A two-dimensional donor in a disc with a magnetic field and a Neumann wall: local-energy bounds

In effective atomic units, H = ½(−i∇ + A)² − 1/r acts in the 2D continuum region r < 0.25, with ∂ψ/∂r = 0 at r = 0.25. The vector potential A_φ = 32r describes a uniform field B = 64. States go as e^(imφ). Bound E, the lowest level with m = 0, from both sides. Levels are counted within that sector.

Bounds are rounded outwards (lower ones down, upper ones up). Gaps come from the printed numbers.

Here ½(m/r + A_φ)² = 512r².

Put r = 0.25x and write the radial function as f(x). On 0 < x < 1,
  Hf = [−8x f″ − 8f′ − (4 − 32x³)f]/x.
The boundary condition is f′(1) = 0. If f > 0 inside, E lies between the extremes of the local energy e = Hf/f (Barta). For e to stay finite, f needs f′(0) = −½f(0) (the cusp).

For f = a₀ + a₁x + a₂x² that means a₀ + 2a₁ = 0 and a₁ + 2a₂ = 0, so f = 4 − 2x + x². Then e = (−24 − 4x + 128x² − 64x³ + 32x⁴)/(4 − 2x + x²), which is least near x = 0.06 and greatest at x = 1, so −6.2 ≤ E ≤ 68/3.

Degree 4 allows:
  f = 10 − 5x − x² + x³ + x⁴,
  f′ = −5 − 2x + 3x² + 4x³,
  f″ = −2 + 6x + 12x²,
  x·Hf = 52x − 68x² + 188x³ − 164x⁴ − 32x⁵ + 32x⁶ + 32x⁷,
  e = (52 − 68x + 188x² − 164x³ − 32x⁴ + 32x⁵ + 32x⁶)/(10 − 5x − x² + x³ + x⁴).
Expand both polynomials in x^j(1 − x)^(6 − j):
j | numerator | denominator | ratio
0 | 52 | 10 | 5.20
1 | 244 | 55 | 4.44
2 | 628 | 124 | 5.06
3 | 948 | 147 | 6.45
4 | 704 | 98 | 7.18
5 | 200 | 36 | 5.56
6 | 40 | 6 | 6.67
The denominators are positive, so f has no other zero and e is a weighted mean of the ratios. Rows 1 and 4, rounded outwards, prove 4.43 ≤ E ≤ 7.19. Subdivision sharpens that to 4.92 ≤ E ≤ 6.67, with e least near x = 0.14.

Degree 8 does better:
  f = 372 − 186x − 46x² + 18x³ + 94x⁴ − 30x⁵ − 11x⁶ + 8x⁷ + x⁸,
  f′ = −186 − 92x + 54x² + 376x³ − 150x⁴ − 66x⁵ + 56x⁶ + 8x⁷,
  f″ = −92 + 108x + 1128x² − 600x³ − 330x⁴ + 336x⁵ + 56x⁶,
  x·Hf = 2216x − 1112x² − 200x³ − 328x⁴ + 1816x⁵ − 2516x⁶ + 2464x⁷ − 964x⁸ − 352x⁹ + 256x¹⁰ + 32x¹¹,
  e = (2216 − 1112x − 200x² − 328x³ + 1816x⁴ − 2516x⁵ + 2464x⁶ − 964x⁷ − 352x⁸ + 256x⁹ + 32x¹⁰)/(372 − 186x − 46x² + 18x³ + 94x⁴ − 30x⁵ − 11x⁶ + 8x⁷ + x⁸).
Expand both polynomials in x^j(1 − x)^(10 − j):
j | numerator | denominator | ratio
0 | 2216 | 372 | 5.9570
1 | 21048 | 3534 | 5.9559
2 | 89512 | 15020 | 5.9595
3 | 223960 | 37594 | 5.9573
4 | 365872 | 61428 | 5.9561
5 | 408612 | 68644 | 5.9526
6 | 316892 | 53343 | 5.9406
7 | 169884 | 28614 | 5.9371
8 | 60820 | 10203 | 5.9610
9 | 13088 | 2200 | 5.9491
10 | 1312 | 220 | 5.9636
Rows 7 and 10, rounded outwards, prove 5.9370 ≤ E ≤ 5.9637. Subdivision sharpens that to 5.9476 ≤ E ≤ 5.9637, with e least near x = 0.66.

The next level in the sector is Δ ≈ 107 higher. Polynomials fitted to flatten e about a numerical solution's energy, checked exactly, give:
degree | lower | upper | gap/Δ | seconds
4 | 5.66 | 6.26 | 0.0056 | 0.007
6 | 5.921 | 5.988 | 6.3e-4 | 0.01
8 | 5.95269 | 5.95354 | 7.9e-6 | 0.01
10 | 5.953096 | 5.953121 | 2.3e-7 | 0.02

At E ≈ 5.953 the eigenfunction's series begins 1 − 0.5x − 0.124x² + 0.0482x³ + 0.254x⁴ − 0.0865x⁵, and f/372 begins 1 − 0.5x − 0.124x² + 0.0484x³ + 0.253x⁴ − 0.0806x⁵. The printed f of degree 8 has ⟨r⟩ ≈ 0.1499, against 0.1499 for the eigenfunction (both uncertified). Its bounds are 1.5e-4 Δ apart, while its mean energy agrees with E to 1e-8 Δ.

Local-energy bounds on the same level as the outer wall moves:
outer wall's r | lower | upper
0.175 | −4.34 | −4.33
0.225 | 2.64 | 2.65
0.25 | 5.95 | 5.96
0.325 | 14.62 | 14.63
The level crosses zero between r = 0.175 and 0.225.
Enlarging the cavity from 0.175 to 0.225 raises the level, which couldn't happen with ψ = 0 on that wall.